Handy–Bessis bounds for the well 0.5 cosh 4x + 6 cosh 3x + 10 cosh x

A particle on the whole line has H = ½p² + V, with V = 0.5 cosh 4x + 6 cosh 3x + 10 cosh x and ħ = m = 1. Bound the lowest level, E₀.

Bounds, including derived ones, are rounded outwards (lower ones down, upper ones up). Widths and widening factors come from the printed numbers.

In z = eˣ the potential is 0.25z⁴ + 3z³ + 5z + 5z⁻¹ + 3z⁻³ + 0.25z⁻⁴, and a prime is d/dx = z d/dz. The lowest state has no node, so μₜ = ∫zᵗψ dx are the moments of a positive measure. For a test function h, (H − E)h = R with
  R = −0.5h″ + (0.25z⁴ + 3z³ + 5z + 5z⁻¹ + 3z⁻³ + 0.25z⁻⁴ − E)h.
At E = E₀, ∫Rψ dx = 0. Taking h = zᵗ for any integer t gives
  0.25μₜ₊₄ + 3μₜ₊₃ + 5μₜ₊₁ − [0.5t² + E]μₜ + 5μₜ₋₁ + 3μₜ₋₃ + 0.25μₜ₋₄ = 0
With μ₀ = 1 and μ₋ₜ = μₜ, in terms of E, μ₁, μ₂ and μ₃,
  μ₄ = 2E − 20μ₁ − 12μ₃
  μ₅ = −20 − 24E + 242μ₁ + 4Eμ₁ − 32μ₂ + 143μ₃
  μ₆ = 240 + 288E − 2936μ₁ − 48Eμ₁ + 391μ₂ + 4Eμ₂ − 1736μ₃
  μ₇ = −2892 − 3496E + 35631μ₁ + 576Eμ₁ − 4712μ₂ − 48Eμ₂ + 21090μ₃ + 4Eμ₃
  μ₈ = 35103 + 42496E + 8E² − 433064μ₁ − 7072Eμ₁ + 57184μ₂ + 576Eμ₂ − 256344μ₃ − 96Eμ₃

Their Hankel matrix must be positive, also when weighted by z. Where that fails, some h has R > 0, which the integral above forbids at E₀. At E = 19,
  h = z² − 5z + 8.38 − 5z⁻¹ + z⁻²
  h″ = 4z² − 5z − 5z⁻¹ + 4z⁻²
  R = 0.25z⁶ + 1.75z⁵ − 12.905z⁴ + 28.89z³ − 60.75z² + 147.4z − 209.22 + 147.4z⁻¹ − 60.75z⁻² + 28.89z⁻³ − 12.905z⁻⁴ + 1.75z⁻⁵ + 0.25z⁻⁶
R is positive for z > 0, with minimum 0.050 at z ≈ 1.00. As h > 0 too, the local energy E + R/h exceeds E, and E₀ > 19 (Barta).
At E = 20.96,
  h = z⁶ − 17z⁵ + 127z⁴ − 546.7z³ + 1495.8z² − 2710.854z + 3302.618 − 2710.854z⁻¹ + 1495.8z⁻² − 546.7z⁻³ + 127z⁻⁴ − 17z⁻⁵ + z⁻⁶
  h″ = 36z⁶ − 425z⁵ + 2032z⁴ − 4920.3z³ + 5983.2z² − 2710.854z − 2710.854z⁻¹ + 5983.2z⁻² − 4920.3z⁻³ + 2032z⁻⁴ − 425z⁻⁵ + 36z⁻⁶
  R = 0.25z¹⁰ − 1.25z⁹ − 19.25z⁸ + 249.325z⁷ − 1390.11z⁶ + 5018.5065z⁵ − 13803.3275z⁴ + 31266.1225z³ − 58440.7z² + 86894.49184z − 99548.11328 + 86894.49184z⁻¹ − 58440.7z⁻² + 31266.1225z⁻³ − 13803.3275z⁻⁴ + 5018.5065z⁻⁵ − 1390.11z⁻⁶ + 249.325z⁻⁷ − 19.25z⁻⁸ − 1.25z⁻⁹ + 0.25z⁻¹⁰
R is positive for z > 0, with minimum 0.0019 at z ≈ 0.680 and 1.47. Also h > 0, so E₀ > 20.96.
At E = 23,
  h = z³ − 8z² + 24.4z − 35.08 + 24.4z⁻¹ − 8z⁻² + z⁻³
  h″ = 9z³ − 32z² + 24.4z + 24.4z⁻¹ − 32z⁻² + 9z⁻³
  R = 0.25z⁷ + z⁶ − 17.9z⁵ + 69.43z⁴ − 166.64z³ + 398.2z² − 812.55z + 1056.84 − 812.55z⁻¹ + 398.2z⁻² − 166.64z⁻³ + 69.43z⁻⁴ − 17.9z⁻⁵ + z⁻⁶ + 0.25z⁻⁷
R is positive for z > 0, with minimum 0.039 at z ≈ 0.725 and 1.38. Here h changes sign at z ≈ 0.567 and 1.76. Kept only where h < 0, so that hR < 0, the test function is a trial state of energy below E, so E₀ < 23.
At E = 21.15,
  h = z⁵ − 14z⁴ + 83.6z³ − 277.3z² + 558.57z − 704.346 + 558.57z⁻¹ − 277.3z⁻² + 83.6z⁻³ − 14z⁻⁴ + z⁻⁵
  h″ = 25z⁵ − 224z⁴ + 752.4z³ − 1109.2z² + 558.57z + 558.57z⁻¹ − 1109.2z⁻² + 752.4z⁻³ − 224z⁻⁴ + 25z⁻⁵
  R = 0.25z⁹ − 0.5z⁸ − 21.1z⁷ + 186.475z⁶ − 795.9075z⁵ + 2330.7235z⁴ − 5574.2355z³ + 11239.73z² − 17854.0205z + 20977.2179 − 17854.0205z⁻¹ + 11239.73z⁻² − 5574.2355z⁻³ + 2330.7235z⁻⁴ − 795.9075z⁻⁵ + 186.475z⁻⁶ − 21.1z⁻⁷ − 0.5z⁻⁸ + 0.25z⁻⁹
R is positive for z > 0, with minimum 0.0047 at z ≈ 0.797 and 1.26. Here h changes sign at z ≈ 0.457 and 2.19, so E₀ < 21.15.
The table has the best bounds found as more moments are used, each with an exactly checked h. Diagonalization guides the search for E. The interval's width is relative to the first excitation energy, E₁ − E₀ ≈ 9.48.

moments | matrix size | E₀ | width | seconds
z⁻⁴ to z⁴ | 5 | ≥ 16.4 | — | 0.03
z⁻⁵ to z⁵ | 6 | ≥ 16.4 | — | 0.04
z⁻⁶ to z⁶ | 7 | ≥ 19.4 | — | 0.04
z⁻⁷ to z⁷ | 8 | [19.4, 22.3] | 0.31 | 0.06
z⁻⁸ to z⁸ | 9 | [20.70, 22.3] | 0.17 | 0.07
z⁻¹⁰ to z¹⁰ | 11 | [20.971, 21.11] | 0.015 | 0.1
z⁻¹² to z¹² | 13 | [21.0000, 21.011] | 0.0012 | 0.1
z⁻¹⁴ to z¹⁴ | 15 | [21.00202, 21.00260] | 6.1×10⁻⁵ | 0.2
z⁻¹⁶ to z¹⁶ | 17 | [21.0021156, 21.002136] | 2.2×10⁻⁶ | 0.3

With moments from z⁻¹⁰ to z¹⁰: leaving out the matrix weighted by z widens the interval to [18.9, 22.6], by a factor of 27.

Let E* be the lowest level for V = 0.5 cosh 4x + 6 cosh 3x + 5 cosh x. With test functions h,
  R = −0.5h″ + (0.25z⁴ + 3z³ + 2.5z + 2.5z⁻¹ + 3z⁻³ + 0.25z⁻⁴ − E)h
  0.25μₜ₊₄ + 3μₜ₊₃ + 2.5μₜ₊₁ − [0.5t² + E]μₜ + 2.5μₜ₋₁ + 3μₜ₋₃ + 0.25μₜ₋₄ = 0
  μ₄ = 2E − 10μ₁ − 12μ₃
  μ₅ = −10 − 24E + 122μ₁ + 4Eμ₁ − 22μ₂ + 143μ₃
  μ₆ = 120 + 288E − 1486μ₁ − 48Eμ₁ + 271μ₂ + 4Eμ₂ − 1726μ₃
At E = 15.5,
  h = z⁴ − 11z³ + 49.5z² − 116.9z + 155.272 − 116.9z⁻¹ + 49.5z⁻² − 11z⁻³ + z⁻⁴
  h″ = 16z⁴ − 99z³ + 198z² − 116.9z − 116.9z⁻¹ + 198z⁻² − 99z⁻³ + 16z⁻⁴
  R = 0.25z⁸ + 0.25z⁷ − 20.625z⁶ + 121.775z⁵ − 362.882z⁴ + 782.841z³ − 1524.325z² + 2531.08z − 3056.716 + 2531.08z⁻¹ − 1524.325z⁻² + 782.841z⁻³ − 362.882z⁻⁴ + 121.775z⁻⁵ − 20.625z⁻⁶ + 0.25z⁻⁷ + 0.25z⁻⁸
R is positive for z > 0, with minimum 0.012 at z ≈ 1.00. Also h > 0, so E* > 15.5.
At E = 16,
  h = z⁵ − 14z⁴ + 83.7z³ − 278.14z² + 561.23z − 708.25 + 561.23z⁻¹ − 278.14z⁻² + 83.7z⁻³ − 14z⁻⁴ + z⁻⁵
  h″ = 25z⁵ − 224z⁴ + 753.3z³ − 1112.56z² + 561.23z + 561.23z⁻¹ − 1112.56z⁻² + 753.3z⁻³ − 224z⁻⁴ + 25z⁻⁵
  R = 0.25z⁹ − 0.5z⁸ − 21.075z⁷ + 184.065z⁶ − 757.6125z⁵ + 2054.3775z⁴ − 4430.6425z³ + 8236z² − 12581.515z + 14633.35 − 12581.515z⁻¹ + 8236z⁻² − 4430.6425z⁻³ + 2054.3775z⁻⁴ − 757.6125z⁻⁵ + 184.065z⁻⁶ − 21.075z⁻⁷ − 0.5z⁻⁸ + 0.25z⁻⁹
R is positive for z > 0, with minimum 0.0081 at z ≈ 0.800 and 1.25. Here h changes sign at z ≈ 0.448 and 2.23, so E* < 16.
Moments from z⁻¹⁶ to z¹⁶ put E* in [15.8668698, 15.8668745], and E* − E₀ in [−5.1352662, −5.1352411].